Lehmann's bounds on two ¹Σ⁺ levels of LiHe₃⁷⁺ (line with spacings R, 2R and R, R = 1 bohr)

Two electrons move in the continuum around fixed nuclei: Li, He(1), He(2) and He(3) lie on a line in that order, with spacings R, 2R and R, where R = 1. In atomic units Ĥ = h₁ + h₂ + 1/r₁₂, with h = −∇²/2 − 3/r_Li − 2/r_He(1) − 2/r_He(2) − 2/r_He(3). Energies omit the nuclear repulsion, 4/1 + 6/1 + 4/2 + 4/3 + 6/3 + 6/4 ≈ 16.833. The point group is C∞v, of whose rotations about the z axis only multiples of 45° are used to sort the states. In the sector ¹Σ⁺ (totally symmetric), the levels are E₀ ≤ E₁ ≤ …, with each multiplet counted once. Enclose the lowest few together.

Energy bounds are rounded outwards (lower ones and ρ down, upper ones up), and certified gaps are rounded up. The height above E₀ and its percentage come from the printed bounds.

The states of h below −2.4 are counted by the eigenvalues above 1 of its Birman–Schwinger kernel. Expanding that in 1540 Sturmians, with a bound on the rest, shows that eigenvalue number 17 is at most 0.97, so there are only 16: 8×σ + 3×π + δ. Gaussian orbitals |i⟩ approximate those, and 3×π + 4×σ more allow for correlation. Bounds on their residuals prove h ≥ Σ eᵢ|i⟩⟨i| − 2.4(1 − P), where P projects on all 26. These are the main ones used below, with their radius about the centre of charge, their mean inverse distance from each kind of centre (which shows where they sit) and their e:

orbital | √⟨r²⟩ | ⟨1/r_Li⟩ | ⟨1/r_He(1)⟩ | ⟨1/r_He(2)⟩ | ⟨1/r_He(3)⟩ | e
1σ | 1.68 | 2.71 | 1.33 | 0.36 | 0.27 | −7.899
2σ | 1.68 | 0.35 | 0.51 | 1.87 | 1.38 | −6.172
3σ | 1.34 | 1.33 | 1.91 | 0.55 | 0.44 | −5.682
4σ | 1.96 | 0.38 | 0.56 | 1.21 | 1.57 | −4.424

Without repulsion a configuration has its bare energy, the sum of its e. A state with an electron outside P is only known to lie above −7.899 − 2.4 = −10.299, a ceiling on every bound from these orbitals. Bazley's projection restores part of the repulsion: by Cauchy–Schwarz, 1/r₁₂ is at least the operator that is (Q r₁₂ Q)⁻¹ on a set Q of configurations and 0 elsewhere, so that replacement lowers every level.

Alone in Q, a configuration is lifted by 1/⟨r₁₂⟩, which is less than its true ⟨1/r₁₂⟩, while the others stay at their bare energies. The lowest few are:

sector | configuration | bare | ⟨r₁₂⟩ | bare + 1/⟨r₁₂⟩ | ⟨1/r₁₂⟩
¹Σ⁺ | (1σ)² | −7.899 − 7.899 = −15.798 | 0.7930 | −14.54 | 1.72
¹Σ⁺ | 1σ 2σ | −7.899 − 6.172 = −14.071 | 3.060 | −13.74 | 0.379
¹Σ⁺ | 1σ 3σ | −7.899 − 5.682 = −13.581 | 1.146 | −12.71 | 1.39
¹Σ⁺ | (2σ)² | −6.172 − 6.172 = −12.344 | 1.123 | −11.45 | 1.25
¹Σ⁺ | 1σ 4σ | −7.899 − 4.424 = −12.323 | 3.176 | −12.01 | 0.411
¹Σ⁺ | 2σ 3σ | −6.172 − 5.682 = −11.854 | 2.267 | −11.41 | 0.607
¹Σ⁺ | (3σ)² | −5.682 − 5.682 = −11.364 | 1.330 | −10.61 | 1.17

That projection supplies a ρ ≤ Eₙ. Take the lowest n Ritz functions ψ of K correlated Gaussians, with upper bounds λ and residuals r = (Ĥ − λ)ψ. If their matrix of (Ĥ − x)(Ĥ − ρ) has k negative eigenvalues, then at least k levels lie between x and ρ, so Eₙ₋ₖ > x. That is Lehmann's bound. Even with half its kinetic energy, h is certified to stay above −15.5. So with T the electrons' kinetic energy and any s > 0, Ĥ + c ≥ (T + s)/2 for c = 31 + s/2. Dividing the product by Ĥ + c gives a weighted bound, in which (ρ + c)μ takes the place of ‖r‖² when x is near λ, for a certified μ ≥ 2⟨r|(T + s)⁻¹|r⟩. For comparison, "one by one" estimates the gap from applying that to single functions from the top down, each taking as its ρ the better of the result for the level above and Bazley's bound on it.

¹Σ⁺ has 12·13/2 (σ⊗σ) + 6·7/2 (π⊗π) + 1·2/2 (δ⊗δ) = 100 configurations. With Q made from the lowest orbitals:

orbitals | size of Q | E₀ ≥ | E₁ ≥ | E₂ ≥
1 | 1 | −14.537 | −14.071 | −13.581
2 | 3 | −14.536 | −13.742 | −13.581
3 | 6 | −14.492 | −13.734 | −12.549
4 | 10 | −14.489 | −13.729 | −12.532
8 | 13 | −14.482 | −13.729 | −12.530
11 | 31 | −14.449 | −13.728 | −12.507
16 | 43 | −14.443 | −13.728 | −12.492
21 | 61 | −14.433 | −13.728 | −12.485
26 | 100 | −14.355 | −13.727 | −12.433

Take n = 2, ρ = −12.433, s = 10 and c = 36. In brackets is each Ritz value's gap to its weighted lower bound, with both rounded outwards:

K | λ₀ | λ₁ | seconds
8 | −13.977 (4.760) | −13.492 (4.847) | 0.4
16 | −14.180 (2.295) | −13.624 (1.930) | 0.9
32 | −14.229 (0.317) | −13.693 (0.804) | 2.0
64 | −14.237 (0.082) | −13.714 (0.119) | 5.2
128 | −14.2400 (0.0056) | −13.7174 (0.0167) | 15
256 | −14.24024 (0.00058) | −13.7178 (0.0015) | 54

At K = 256, the certified gaps compare with the estimates from the matrix's diagonal alone:

level | ‖r‖²/(ρ − λ) | unweighted gap | μ(ρ + c)/(ρ − λ) | weighted gap | one by one
E₀ | 0.888/1.80724 ≈ 0.49 | 0.50 | 4.33×10⁻⁵·23.567/1.80724 ≈ 0.00056 | 0.00058 | 0.0019
E₁ | 0.898/1.2848 ≈ 0.70 | 0.70 | 7.60×10⁻⁵·23.567/1.2848 ≈ 0.0014 | 0.0015 | 0.0014

level | leading configurations (uncertified) | best enclosure | height above E₀
E₀ | (1σ)² 95% | [−14.24082, −14.24024] | —
E₁ | 1σ 2σ 96% | [−13.7193, −13.7178] | [0.52094, 0.52302] (±0.20%)